Order of two Bloch levels at X in a tetragonal lattice with space group P4̄c2

A particle in the infinite continuum has H = −∇² + V, with

V = −0.5 C₁ + 0.3 C₂ − 0.8 C₃
C₁ = cos x + cos y
C₂ = cos x sin 2z − cos y sin 2z
C₃ = sin x sin y sin 3z

The coordinates are the phases bᵢ·r of the cell's reciprocal basis, so ∇² = ∂x² + ∂y² + 0.25∂z², with energies in units of ħ²b₁²/2m. Reciprocal vectors G = (h, j, l) have integer entries, and |G|² = h² + j² + 0.25l².

At Bloch vector k = (1/2, 0, 0), sector A is even under (x, y, z) → (−x, −y, z) and (x, −y, z + π). Sector B is even under (x, −y, z + π), and odd under (−x, y, z + π). Bound their lowest levels, E_A and E_B, and Δ = E_B − E_A.

Bounds are rounded outwards (lower ones down, upper ones up). Percentages and bounds on Δ come from the printed numbers.

Term by term V ≥ −(0.5×2 + 0.3×2 + 0.8×1) = −2.4, and subdividing the cell proves V ≥ v = −1.16.

Sector A has symmetrized waves of kinetic energy 0.25, 1.25, 1.25, …, of which 14 are needed.

function | kinetic energy t | mean square
f₁ = cos(x/2) | 0.25 | 1/2
f₂ = cos(x/2) cos y | 1.25 | 1/4
f₃ = cos(x/2) sin 2z | 1.25 | 1/4
f₄ = cos(3x/2) | 2.25 | 1/2
f₅ = cos(x/2) cos y sin 2z | 2.25 | 1/8
f₆ = cos(3x/2) cos y | 3.25 | 1/4
f₇ = cos(3x/2) sin 2z | 3.25 | 1/4
f₈ = sin(x/2) sin y sin 3z | 3.5 | 1/8
f₉ = cos(3x/2) cos y sin 2z | 4.25 | 1/8
f₁₀ = cos(x/2) cos 2y | 4.25 | 1/4
f₁₁ = cos(x/2) cos 2y sin 2z | 5.25 | 1/8
f₁₂ = sin(3x/2) sin y sin 3z | 5.5 | 1/8
f₁₃ = sin(x/2) sin 2y sin 3z | 6.5 | 1/8
f₁₄ = sin(3x/2) sin 2y sin 3z | 8.5 | 1/8

C₁f₁ = (1/2) f₁ + f₂ + (1/2) f₄
C₂f₁ = (1/2) f₃ − f₅ + (1/2) f₇
C₃f₁ = (1/2) f₈ + (1/2) f₁₂
Vf₁ = −0.25 f₁ − 0.5 f₂ + 0.15 f₃ − 0.25 f₄ − 0.3 f₅ + 0.15 f₇ − 0.4 f₈ − 0.4 f₁₂
C₁f₂ = (1/2) f₁ + (1/2) f₂ + (1/2) f₆ + (1/2) f₁₀
C₂f₂ = −(1/2) f₃ + (1/2) f₅ + (1/2) f₉ − (1/2) f₁₁
C₃f₂ = (1/4) f₁₃ + (1/4) f₁₄
Vf₂ = −0.25 f₁ − 0.25 f₂ − 0.15 f₃ + 0.15 f₅ − 0.25 f₆ + 0.15 f₉ − 0.25 f₁₀ − 0.15 f₁₁ − 0.2 f₁₃ − 0.2 f₁₄

So f₁ has energy θ = 0.25 − 0.25 = 0, and squared couplings (after normalization) w₂ = 0.5²/2 = 0.125, w₃ = 0.15²/2 = 0.01125, w₄ = 0.25² = 0.0625, w₅ = 0.3²/4 = 0.0225, w₇ = 0.15²/2 = 0.01125, w₈ = 0.4²/4 = 0.04 and w₁₂ = 0.4²/4 = 0.04. Orthogonal to f₁ and f₂, H ≥ t + v ≥ 1.25 − 1.16 = 0.09. So E = −0.211 is a lower bound if the Schur complement of H − E on f₁ and f₂ is nonnegative. Each other function lowers that by at most the product of its couplings over t + v − E, which leaves 1/2 × [[a, b], [b, c]], with
a = 0.211 − 0.01125/0.301 − 0.085/1.301 − 0.01125/2.301 − 0.04/2.551 − 0.04/4.551 ≥ 0.0789
c = 0.6055 − 0.01125/0.301 − 0.005625/1.301 − 0.03125/2.301 − 0.036875/3.301 − 0.005625/4.301 − 0.01/5.551 − 0.01/7.551 ≥ 0.5346
|b| = |−0.25 + 0.01125/0.301 + 0.01125/1.301| ≤ 0.204
As a > 0 and ac ≥ b², E_A ≥ −0.211. From above, f₁ + u f₂ has energy (−0.5 u + 0.5 u²)/(1 + 0.5 u²), and u = 0.45 gives E_A ≤ −0.112.

Sector B starts at t = 0.25, 1.25, 1.25, …, of which 14 are needed.

function | t | mean square
g₁ = sin(x/2) | 0.25 | 1/2
g₂ = sin(x/2) cos y | 1.25 | 1/4
g₃ = sin(x/2) sin 2z | 1.25 | 1/4
g₄ = sin(3x/2) | 2.25 | 1/2
g₅ = sin(x/2) cos y sin 2z | 2.25 | 1/8
g₆ = sin(3x/2) cos y | 3.25 | 1/4
g₇ = sin(3x/2) sin 2z | 3.25 | 1/4
g₈ = cos(x/2) sin y sin 3z | 3.5 | 1/8
g₉ = sin(3x/2) cos y sin 2z | 4.25 | 1/8
g₁₀ = sin(x/2) cos 2y | 4.25 | 1/4
g₁₁ = sin(x/2) cos 2y sin 2z | 5.25 | 1/8
g₁₂ = cos(3x/2) sin y sin 3z | 5.5 | 1/8
g₁₃ = cos(x/2) sin 2y sin 3z | 6.5 | 1/8
g₁₄ = cos(3x/2) sin 2y sin 3z | 8.5 | 1/8

C₁g₁ = −(1/2) g₁ + g₂ + (1/2) g₄
C₂g₁ = −(1/2) g₃ − g₅ + (1/2) g₇
C₃g₁ = (1/2) g₈ − (1/2) g₁₂
Vg₁ = 0.25 g₁ − 0.5 g₂ − 0.15 g₃ − 0.25 g₄ − 0.3 g₅ + 0.15 g₇ − 0.4 g₈ + 0.4 g₁₂
C₁g₂ = (1/2) g₁ − (1/2) g₂ + (1/2) g₆ + (1/2) g₁₀
C₂g₂ = −(1/2) g₃ − (1/2) g₅ + (1/2) g₉ − (1/2) g₁₁
C₃g₂ = (1/4) g₁₃ − (1/4) g₁₄
Vg₂ = −0.25 g₁ + 0.25 g₂ − 0.15 g₃ − 0.15 g₅ − 0.25 g₆ + 0.15 g₉ − 0.25 g₁₀ − 0.15 g₁₁ − 0.2 g₁₃ + 0.2 g₁₄

Here θ = 0.25 + 0.25 = 0.5, and w₂ = 0.5²/2 = 0.125, w₃ = 0.15²/2 = 0.01125, w₄ = 0.25² = 0.0625, w₅ = 0.3²/4 = 0.0225, w₇ = 0.15²/2 = 0.01125, w₈ = 0.4²/4 = 0.04 and w₁₂ = 0.4²/4 = 0.04. Keeping g₁ and g₂, with E = 0.002 below 1.25 − 1.16:
a = 0.498 − 0.01125/0.088 − 0.085/1.088 − 0.01125/2.088 − 0.04/2.338 − 0.04/4.338 ≥ 0.2603
c = 0.749 − 0.01125/0.088 − 0.005625/1.088 − 0.03125/2.088 − 0.036875/3.088 − 0.005625/4.088 − 0.01/5.338 − 0.01/7.338 ≥ 0.5844
|b| = |−0.25 − 0.01125/0.088 − 0.01125/1.088| ≤ 0.3882
As a > 0 and ac ≥ b², E_B ≥ 0.002. From above, g₁ + u g₂ has energy (0.5 − 0.5 u + 0.75 u²)/(1 + 0.5 u²), and u = 0.45 gives E_B ≤ 0.388.

So far 0.114 ≤ Δ ≤ 0.599, which already puts A lower. Now let P project on a sector's n functions of least kinetic energy, listed above or not. Ritz's upper bound ignores the rest. Schur's lower bound keeps the couplings to them, but lowers V to −1.16 among them. Aronszajn's lowers W = V + 1.16 ≥ 0 to WP(PWP)⁻¹PW, and also bounds the second level, which Temple's inequality needs.

sector | n | Ritz (upper) | Schur | Aronszajn | Temple | (upper − best lower)/splitting | time
A | 1 | 0.00 | −0.38 | −0.30 | −3.48 | 65% | 4 ms
A | 4 | −0.115 | −0.202 | −0.193 | −0.499 | 17% | 4 ms
A | 9 | −0.144 | −0.178 | −0.175 | −0.258 | 6.8% | 5 ms
A | 21 | −0.1595 | −0.1698 | −0.1694 | −0.2110 | 2.2% | 7 ms
A | 48 | −0.16736 | −0.16789 | −0.16787 | −0.17182 | 0.11% | 14 ms
A | 111 | −0.1678154 | −0.1678200 | −0.1678200 | −0.1678895 | 0.0010% | 45 ms
B | 1 | 0.50 | −0.16 | −0.07 | no bound | 124% | 5 ms
B | 4 | 0.37 | 0.21 | 0.23 | no bound | 31% | 4 ms
B | 9 | 0.321 | 0.276 | 0.280 | 0.155 | 8.9% | 5 ms
B | 21 | 0.2988 | 0.2889 | 0.2892 | 0.2409 | 2.1% | 8 ms
B | 48 | 0.29157 | 0.29089 | 0.29091 | 0.28452 | 0.14% | 14 ms
B | 111 | 0.2909821 | 0.2909746 | 0.2909747 | 0.2908368 | 0.0016% | 45 ms

Hence 0.4587901 ≤ Δ ≤ 0.4588021, and A is lower. Among all the levels at this k (uncertified), E_A is band 1 and E_B is band 4.

First-order perturbation theory gives Δ = 0.5. Second order gives 0 − 0.13625/1 − 0.085/2 − 0.01125/3 − 0.04/3.25 − 0.04/5.25 ≈ −0.2024 for A, which is provably too low, by about 7.5% of |Δ|. For B it gives 0.5 − 0.13625/1 − 0.085/2 − 0.01125/3 − 0.04/3.25 − 0.04/5.25 ≈ 0.2976, which is provably too high, by about 1.4% of |Δ|.

Against E_B ≈ 0.2910, at n = 9 the Ritz value, 0.3201, is 0.0291 too high and the Schur bound, 0.2763, is 0.0147 too low. The omitted part of the state has mean kinetic energy 3.9 and mean potential −0.03 (uncertified), where the bound assumes −1.16. Giving every omitted function the least of their kinetic energies, 3.25, makes the Schur bound 0.2578, which multiplies its error by 2.3. Using the floor −2.4 instead makes the Schur bound 0.2186, which multiplies its error by 4.9.